Handy–Bessis bounds for the potential 1/r⁸ − 4/r⁵ + 2r² (three dimensions, ℓ = 0)

A particle in three dimensions has H = p² + V(r), with V = 1/r⁸ − 4/r⁵ + 2r² and ħ = 2m = 1. Its angular momentum is ℓ = 0. Bound the lowest level of this sector, E₀.

Bounds, including derived ones, are rounded outwards (lower ones down, upper ones up). Widths come from the printed numbers.

The reduced radial function u obeys −u″ + Uu = Eu, with U = V, and vanishes at the origin faster than any power. The lowest state has no node, so μₜ = ∫rᵗu dr are the moments of a positive measure. For a test function h, (H − E)h = R with
  R = −h″ + (2r² − 4r⁻⁵ + r⁻⁸ − E)h.
At E = E₀, ∫Ru dr = 0. Taking h = rᵗ for any integer t gives
  2μₜ₊₂ − Eμₜ − t(t − 1)μₜ₋₂ − 4μₜ₋₅ + μₜ₋₈ = 0
With μ₀ = 1, in terms of E, μ₁, μ₋₁, μ₂, μ₋₂, μ₃, μ₋₃, μ₋₄, μ₋₅ and μ₋₆,
  μ₋₈ = E − 2μ₂ + 4μ₋₅
  μ₋₉ = −2μ₁ + Eμ₋₁ + 2μ₋₃ + 4μ₋₆
  μ₋₇ = Eμ₁ − 2μ₃ + 4μ₋₄
  μ₋₁₀ = −2 + 4Eμ₁ + Eμ₋₂ − 8μ₃ + 22μ₋₄

Their Hankel matrix must be positive, also when weighted by r. Where that fails, some h has R > 0, which the integral above forbids at E₀. At E = 3.3,
  h = r⁵ − 10r⁴ + 40r³ − 80r² + 81r − 35.8 + 5.6r⁻¹
  h″ = 20r³ − 120r² + 240r − 160 + 11.2r⁻³
  R = 2r⁷ − 20r⁶ + 76.7r⁵ − 127r⁴ + 10r³ + 312.4r² − 496.1r + 274.14 + 21.52r⁻¹ − 160r⁻² + 309.8r⁻³ − 334r⁻⁴ + 183.2r⁻⁵ − 102.4r⁻⁶ + 81r⁻⁷ − 35.8r⁻⁸ + 5.6r⁻⁹
R is positive for r > 0, with minimum 0.12 at r ≈ 0.771. As h > 0 too, the local energy E + R/h exceeds E, and E₀ > 3.3 (Barta).
At E = 5.2,
  h = r⁶ − 16r⁵ + 110r⁴ − 408r³ + 855r² − 974.2r + 540.9 − 137.8r⁻¹ + 13r⁻²
  h″ = 30r⁴ − 320r³ + 1320r² − 2448r + 1710 − 275.6r⁻³ + 78r⁻⁴
  R = 2r⁸ − 32r⁷ + 214.8r⁶ − 732.8r⁵ + 1108r⁴ + 493.2r³ − 4684.2r² + 7234.24r − 4432.68 + 276.56r⁻¹ + 1565.4r⁻² − 3160.4r⁻³ + 3928.8r⁻⁴ − 2571.6r⁻⁵ + 1406.2r⁻⁶ − 1026.2r⁻⁷ + 540.9r⁻⁸ − 137.8r⁻⁹ + 13r⁻¹⁰
R is positive for r > 0, with minimum 0.38 at r ≈ 1.22. Here h changes sign at r ≈ 0.478 and 2.55. Kept only where h < 0, so that hR < 0, the test function is a trial state of energy below E, so E₀ < 5.2.
The table has the best bounds found as more moments are used, each with an exactly checked h. Diagonalization guides the search for E. The interval's width is relative to the first excitation energy in this sector, E₁ − E₀ ≈ 7.37.

moments | matrix size | E₀ | width | seconds
r⁻⁶ to r⁴ | 6 | ≥ −9.8 | — | 0.05
r⁻⁷ to r⁵ | 7 | ≥ −3.1 | — | 0.05
r⁻⁸ to r⁶ | 8 | ≥ −2.6 | — | 0.07
r⁻⁹ to r⁷ | 9 | [3.6, 7.6] | 0.54 | 0.08
r⁻¹¹ to r⁹ | 11 | [4.06, 4.57] | 0.069 | 0.1
r⁻¹³ to r¹¹ | 13 | [4.426, 4.493] | 0.0091 | 0.2
r⁻¹⁵ to r¹³ | 15 | [4.4506, 4.4581] | 0.0010 | 0.2
r⁻¹⁷ to r¹⁵ | 17 | [4.4530, 4.45395] | 1.3×10⁻⁴ | 0.3
r⁻²¹ to r¹⁹ | 21 | [4.453732, 4.4537471] | 2.0×10⁻⁶ | 0.6

With moments from r⁻¹¹ to r⁹: without the matrix weighted by r, only E₀ ≥ 3.8 is found.

E₀ is concave in the coefficient of r⁻⁵ in V, with slope ⟨r⁻⁵⟩. The same method gives E₀ ≥ 4.326917 at −4.1 and E₀ ≥ 4.575967 at −3.9. The chords to E₀ ≤ 4.4537471 at −4 put ⟨r⁻⁵⟩ in [1.222, 1.269], and diagonalization gives 1.245.

Let E* be the lowest level for ℓ = 1. With test functions h,
  R = −h″ + (2r² + 2r⁻² − 4r⁻⁵ + r⁻⁸ − E)h
  2μₜ₊₂ − Eμₜ − (t + 1)(t − 2)μₜ₋₂ − 4μₜ₋₅ + μₜ₋₈ = 0
  μ₋₈ = E − 2μ₂ − 2μ₋₂ + 4μ₋₅
  μ₋₉ = −2μ₁ + Eμ₋₁ + 4μ₋₆
  μ₋₇ = Eμ₁ − 2μ₋₁ − 2μ₃ + 4μ₋₄
At E = 5.4,
  h = r⁵ − 11r⁴ + 49r³ − 109.4r² + 122r − 57.4 + 9.4r⁻¹
  h″ = 20r³ − 132r² + 294r − 218.8 + 18.8r⁻³
  R = 2r⁷ − 22r⁶ + 92.6r⁵ − 159.4r⁴ − 38.6r³ + 585.96r² − 836r + 305.96 + 237.24r⁻¹ − 310.8r⁻² + 438.6r⁻³ − 499r⁻⁴ + 278.6r⁻⁵ − 147r⁻⁶ + 122r⁻⁷ − 57.4r⁻⁸ + 9.4r⁻⁹
R is positive for r > 0, with minimum 0.19 at r ≈ 1.57. Also h > 0, so E* > 5.4.
At E = 9,
  h = r⁵ − 9r⁴ + 29r³ − 38r² + 16r − 1.4 + 0.2r⁻¹
  h″ = 20r³ − 108r² + 174r − 76 + 0.4r⁻³
  R = 2r⁷ − 18r⁶ + 49r⁵ + 5r⁴ − 247r³ + 429.2r² − 259.6r + 8.6 + 66.2r⁻¹ − 118.8r⁻² + 153r⁻³ − 73r⁻⁴ + 34.6r⁻⁵ − 38.8r⁻⁶ + 16r⁻⁷ − 1.4r⁻⁸ + 0.2r⁻⁹
R is positive for r > 0, with minimum 0.32 at r ≈ 1.84. Here h changes sign at r ≈ 0.605 and 2.36, so E* < 9.
Moments from r⁻²¹ to r¹⁹ put E* in [6.117015, 6.1170265], and E* − E₀ in [1.6632679, 1.6632945].